H₆⁵⁺ as a triangle with its edges' midpoints: a lower bound from the local energy of a combination of Slater functions

An electron moves around these fixed nuclei, with positions (x, y, z) in bohr:
  1: charge 1 at (1.15, 0, 0)
  2: charge 1 at (−0.58, 1, 0)
  3: charge 1 at (−0.58, −1, 0)
  4: charge 1 at (0.29, 0.5, 0)
  5: charge 1 at (−0.58, 0, 0)
  6: charge 1 at (0.29, −0.5, 0)
E is the ground-state energy. In atomic units, without the constant repulsion between the nuclei, H = −∇²/2 + V, where V is the sum over the nuclei of −(charge)/(distance from the nucleus). Write Δ for ∇².
A variational calculation with many Gaussians gives E ≈ −5.0961 (computed). The task is to prove a lower bound without a basis set.

Terms that are alike share a coefficient, and are written as sums:
  Σ is over all the nuclei
  Σ_A is over nuclei 1, 2 and 3
  Σ_B is over nuclei 4, 5 and 6
  Σ_K is over the pairs (1, 4), (1, 6), (2, 4), (2, 5), (3, 5) and (3, 6), 0.99 apart
  Σ_L is over the pairs (4, 5), (4, 6) and (5, 6), 1.0 apart
  Σ_T is over the triples (1, 4, 6), (2, 4, 5) and (3, 5, 6)
Inside a sum, a, b and d are the electron's distances from the first, second and third nucleus. So |∇a| = 1 and Δa = 2/a, and c = ∇a·∇b is the cosine of the angle between the directions to the two nuclei. Also r² = x² + y² + z².

For a positive function P, which may have cusps but no kink across a surface, the local energy of φ = P is
  W = Hφ/φ = V − ΔP/(2P).
For any state ψ, integration by parts gives ⟨ψ|H − W|ψ⟩ = ∫|∇ψ − ψ∇φ/φ|²/2 ≥ 0, so E ≥ inf W (Barta's inequality). If P is a linear combination of fixed functions, W ≥ a given bound is one linear constraint on the coefficients for each point, so the best bound comes from linear programs, and needs no integrals. Only a few constraints are active. Adding a multiple of f to P changes W at the rate ((V − W)f − Δf/2)/P. The sum of these rates, weighted by the active constraints' Lagrange multipliers, is the rate at which the best bound starts to change, so it gives the coefficient's sign. The exception is an f that outgrows P far away, as a negative coefficient would then make P negative. Limits are for ε → 0⁺. Where W diverges, the constraint is that its leading coefficient is not negative, and the rates are those of that coefficient. The rates use the printed coefficients. Multipliers and optimized values are only computed. The multipliers add up to 1, apart from those where W diverges, and negligible ones are left out. “Proved” means that P > 0 and W ≥ the bound were verified for all configurations by interval arithmetic on boxes, with 1/r as a coordinate far away, and with each pole bounded through its coefficient. Proved bounds are rounded down, and the gaps and their percentages come from the bounds and E as printed.

Far away, W tends to −k²/2 if P falls off as exp(−kr), so the bound can only approach E if k ≤ √(−2E) ≈ 3.19. Start with equal orbitals on all the nuclei, P = Σ(exp(−3a)). At a nucleus, W has a pole with coefficient 3/P minus the charge. For one nucleus of each kind:
  nucleus 1: P ≈ 1.112, coefficient 1.698
  nucleus 4: P ≈ 1.204, coefficient 1.492
No pole is negative, and E ≥ −7.5 is proved, which leaves a gap of 2.4 to the computed E. W is lowest at (0, 0, 0), 0.58 from nuclei 4, 5 and 6, which is constraint (1).

Each new term comes from a scan of simple ones, with exponents and constants sized from the variational calculation. Every candidate in turn is added, with all the coefficients roughly optimized, and is set aside if that fails or makes them very large. One of the rest is picked by how close its bound comes to the computed E, with a penalty for a long formula. The other candidates shown are sampled afterwards, favouring those that gain, but leaving out any that beat it or nearly tie. Pairs of the candidates shown are tried too, though some may be skipped. A pair is kept only if it looks clearly better than those tried that include the term picked and have no tiny coefficient. The search also tries dropping a term that it added earlier. These tries are reported only when they are adopted.

Round 1. About 80 candidates are tried for a term βf, including these:
  f = Σ_L((a + b) exp(−1.5a − 1.5b)), Δf = Σ_L((2/a + 2/b − 12 − 3a/b − 3b/a + 4.5a + 4.5b − 6c + 4.5ac + 4.5bc) exp(−1.5a − 1.5b)). It outgrows P far away, so β ≥ 0.
  f = Σ_K(a² exp(−3b)), Δf = Σ_K((6 − 6a²/b + 9a² − 12ac) exp(−3b)). It outgrows P far away, so β ≥ 0.
  f = exp(−3√(2 + r²)), Δf = (9r²/(2 + r²) + 3r²/((2 + r²)√(2 + r²)) − 9/√(2 + r²)) exp(−3√(2 + r²)).
  f = Σ_K(exp(−3a − 1.5b)), Δf = Σ_K((−6/a − 3/b + 11.25 + 9c) exp(−3a − 1.5b)).
  f = z² exp(−4√(0.5 + r²)), Δf = (2 + 16r²z²/(0.5 + r²) + 4r²z²/((0.5 + r²)√(0.5 + r²)) − 28z²/√(0.5 + r²)) exp(−4√(0.5 + r²)).
With all the coefficients optimized again:
  f | rate at (1) | best β | bound
  Σ_L((a + b) exp(−1.5a − 1.5b)) | 2.0 | 3.1 | −6.02
  Σ_K(a² exp(−3b)) | 1.7 | 2.8 | −6.85
  exp(−3√(2 + r²)) | 0.067 | 120 | −5.88
  Σ_K(exp(−3a − 1.5b)) | −0.38 | −0.39 | −7.34
  z² exp(−4√(0.5 + r²)) | −0.095 | −0.89 | −7.41
Keep exp(−3√(2 + r²)), so that P = Σ(exp(−3a)) + β exp(−3√(2 + r²)).
With β = 110, E ≥ −5.9 is proved, which leaves a gap of 0.80.

Round 2. About 70 candidates are tried for a term γf, including these:
  f = Σ_K(exp(−3b)/(1 + a)), Δf = Σ_K((−6/(b(1 + a)) + 9/(1 + a) − 2/(a(1 + a)²) + 6c/(1 + a)² + 2/(1 + a)³) exp(−3b)).
  f = Σ_K(a exp(−3b)), Δf = Σ_K((2/a − 6a/b + 9a − 6c) exp(−3b)). It outgrows P far away, so γ ≥ 0.
  f = Σ_T(exp(−a − b − d)).
  f = Σ_L(exp(−3b)/(2 + a) + exp(−3a)/(2 + b)), Δf = Σ_L((−6/(a(2 + b)) + 9/(2 + b) − 2/(b(2 + b)²) + 6c/(2 + b)² + 2/(2 + b)³) exp(−3a) + (−6/(b(2 + a)) + 9/(2 + a) − 2/(a(2 + a)²) + 6c/(2 + a)² + 2/(2 + a)³) exp(−3b)).
  f = Σ_B(exp(−4a)), Δf = Σ_B((16 − 8/a) exp(−4a)).
  f = Σ_A(a exp(−10a)), Δf = Σ_A((2/a − 40 + 100a) exp(−10a)).
With all the coefficients optimized again:
  f | best γ | bound
  Σ_K(exp(−3b)/(1 + a)) | no gain (meaning under about 1% of what is left to gain)
  Σ_K(a exp(−3b)) | no gain
  Σ_T(exp(−a − b − d)) | 7.3 | −5.44
  Σ_L(exp(−3b)/(2 + a) + exp(−3a)/(2 + b)) | no gain
  Σ_B(exp(−4a)) | −0.13 | −5.87
  Σ_A(a exp(−10a)) | −2.7 | −5.79
Keep Σ_T(exp(−a − b − d)), so that P = Σ(exp(−3a)) + β exp(−3√(2 + r²)) + γ Σ_T(exp(−a − b − d)).
With γ = 7 and β = 110, E ≥ −5.45 is proved, which leaves a gap of 0.35.
At the optimum, the active constraints are:
  (1) (0, 0, 0), 0.58 from nuclei 4, 5 and 6: multiplier 0.38
  (2) (0.16, 0.28, 0), 0.26 from nucleus 4: multiplier 0.32
  (3) (0.5, 0.8, 0), 0.37 from nucleus 4: multiplier 0.3

Round 3. About 70 candidates are tried for a term δf, including these:
  f = Σ_B(exp(−3a)/(2 + a)), Δf = Σ_B((−6/(a(2 + a)) + 9/(2 + a) − 2/(a(2 + a)²) + 6/(2 + a)² + 2/(2 + a)³) exp(−3a)).
  f = Σ_L(exp(−3b)/(2 + a) + exp(−3a)/(2 + b)).
  f = Σ_B(a² exp(−10a)), Δf = Σ_B((6 − 60a + 100a²) exp(−10a)).
  f = Σ_K((a² − b²) exp(−4a)), Δf = Σ_K((−24a + 8b²/a + 16a² − 16b² + 16bc) exp(−4a)).
  f = exp(−4√(0.5 + r²)), Δf = (16r²/(0.5 + r²) + 4r²/((0.5 + r²)√(0.5 + r²)) − 12/√(0.5 + r²)) exp(−4√(0.5 + r²)).
  f = Σ_K(b exp(−3a)), Δf = Σ_K((2/b − 6b/a + 9b − 6c) exp(−3a)). It outgrows P far away, so δ ≥ 0.
  f = Σ_A(a exp(−4a)), Δf = Σ_A((2/a − 16 + 16a) exp(−4a)).
With all the coefficients optimized again:
  f | rates at (1), (2), (3) | weighted sum | best δ | bound
  Σ_B(exp(−3a)/(2 + a)) | −0.11, 0.11, 0.13 | 0.032 | 3.6 | −5.38
  Σ_L(exp(−3b)/(2 + a) + exp(−3a)/(2 + b)) | −0.053, 0.27, 0.13 | 0.11 | 1.8 | −5.32
  Σ_B(a² exp(−10a)) | −0.0068, 0.019, 0.014 | 0.0077 | 1.9 | −5.42
  Σ_K((a² − b²) exp(−4a)) | 0.00084, 0.0080, 0.093 | 0.031 | 0.15 | −5.43
  exp(−4√(0.5 + r²)) | 0.085, 0.024, −0.0099 | 0.037 | 3.1 | −5.37
  Σ_K(b exp(−3a)) | −0.12, −0.20, −0.22 | −0.18 | no gain
  Σ_A(a exp(−4a)) | −0.033, −0.044, −0.038 | −0.038 | −1.1 | −5.40
Keep Σ_L(exp(−3b)/(2 + a) + exp(−3a)/(2 + b)), so that P = Σ(exp(−3a)) + β exp(−3√(2 + r²)) + γ Σ_T(exp(−a − b − d)) + δ Σ_L(exp(−3b)/(2 + a) + exp(−3a)/(2 + b)).
With δ = 1.8, γ = 7 and β = 210, E ≥ −5.33 is proved, which leaves a gap of 0.23.
At the optimum, the active constraints are:
  (1) (−1, 0, 0), 0.42 from nucleus 5: multiplier 0.4
  (2) (0.1, 0.2, 0), 0.36 from nucleus 4: multiplier 0.33
  (3) (1.06, 0.44, 0), 0.45 from nucleus 1: multiplier 0.27

Round 4. So far k = 3. Try other values in P = Σ(exp(−ka)) + β exp(−k√(2 + r²)) + γ Σ_T(exp(−ka/3 − kb/3 − kd/3)) + δ Σ_L(exp(−kb)/(2 + a) + exp(−ka)/(2 + b)), with k/3 rounded up to two digits, optimizing the coefficients for each:
  k = 2.2: −5.821
  k = 2.5: −5.631
  k = 2.7: −5.487
  k = 3: −5.319
  k = 3.1: −5.386
So k stays at 3.

Round 5. About 70 candidates are tried for a term ηf, including these:
  f = z² exp(−3√(2 + r²))/(2 + r²), Δf = (2/(2 + r²) − 21z²/((2 + r²)√(2 + r²)) − 14z²/(2 + r²)² + 9r²z²/(2 + r²)² + 15r²z²/((2 + r²)²√(2 + r²)) + 8r²z²/(2 + r²)³) exp(−3√(2 + r²)).
  f = Σ_A(exp(−10a)), Δf = Σ_A((100 − 20/a) exp(−10a)).
  f = Σ_K(exp(−1.5a − 3b)), Δf = Σ_K((−3/a − 6/b + 11.25 + 9c) exp(−1.5a − 3b)).
  f = Σ_K(exp(−1.5a − 1.5b)/(a + b)), Δf = Σ_K((−3/(a(a + b)) − 3/(b(a + b)) + 4.5(1 + c)/(a + b) − 2/(a(a + b)²) − 2/(b(a + b)²) + 6(1 + c)/(a + b)² + 4(1 + c)/(a + b)³) exp(−1.5a − 1.5b)).
With all the coefficients optimized again:
  f | rates at (1), (2), (3) | weighted sum | best η | bound
  z² exp(−3√(2 + r²))/(2 + r²) | −0.00068, −0.0010, −0.00058 | −0.00076 | −99 | −5.237
  Σ_A(exp(−10a)) | −0.00059, −0.00035, −0.15 | −0.041 | −0.082 | −5.316
  Σ_K(exp(−1.5a − 3b)) | −0.0034, −0.069, 0.0049 | −0.023 | −0.20 | −5.315
  Σ_K(exp(−1.5a − 1.5b)/(a + b)) | −0.075, −0.14, 0.11 | −0.047 | −0.17 | −5.314
Keep z² exp(−3√(2 + r²))/(2 + r²), so that P = Σ(exp(−3a)) + β exp(−3√(2 + r²)) + γ Σ_T(exp(−a − b − d)) + δ Σ_L(exp(−3b)/(2 + a) + exp(−3a)/(2 + b)) + ηz² exp(−3√(2 + r²))/(2 + r²).
With η = −100, δ = 1.3, γ = 6 and β = 190, E ≥ −5.239 is proved, which leaves a gap of 0.14.

So far, P = Σ(exp(−3a)) + 190 exp(−3√(2 + r²)) + 6 Σ_T(exp(−a − b − d)) + 1.3 Σ_L(exp(−3b)/(2 + a) + exp(−3a)/(2 + b)) − 100z² exp(−3√(2 + r²))/(2 + r²)
gives E ≥ −5.239. The gap is 2.8% of the binding energy, −E.

The search went further. Those steps are left out, as each gained little or was not proved, but they did lead to a better bound. The best one proved is E ≥ −5.22, which leaves a gap of 0.12, and comes from
  P = Σ(exp(−3a)) + 123 exp(−3√(2 + r²)) + 3 Σ_T(exp(−a − b − d)) + 2.05 Σ_L(exp(−3b)/(2 + a) + exp(−3a)/(2 + b)) − 60z² exp(−3√(2 + r²))/(2 + r²) + 0.5 Σ_K((b − a) exp(−3b)).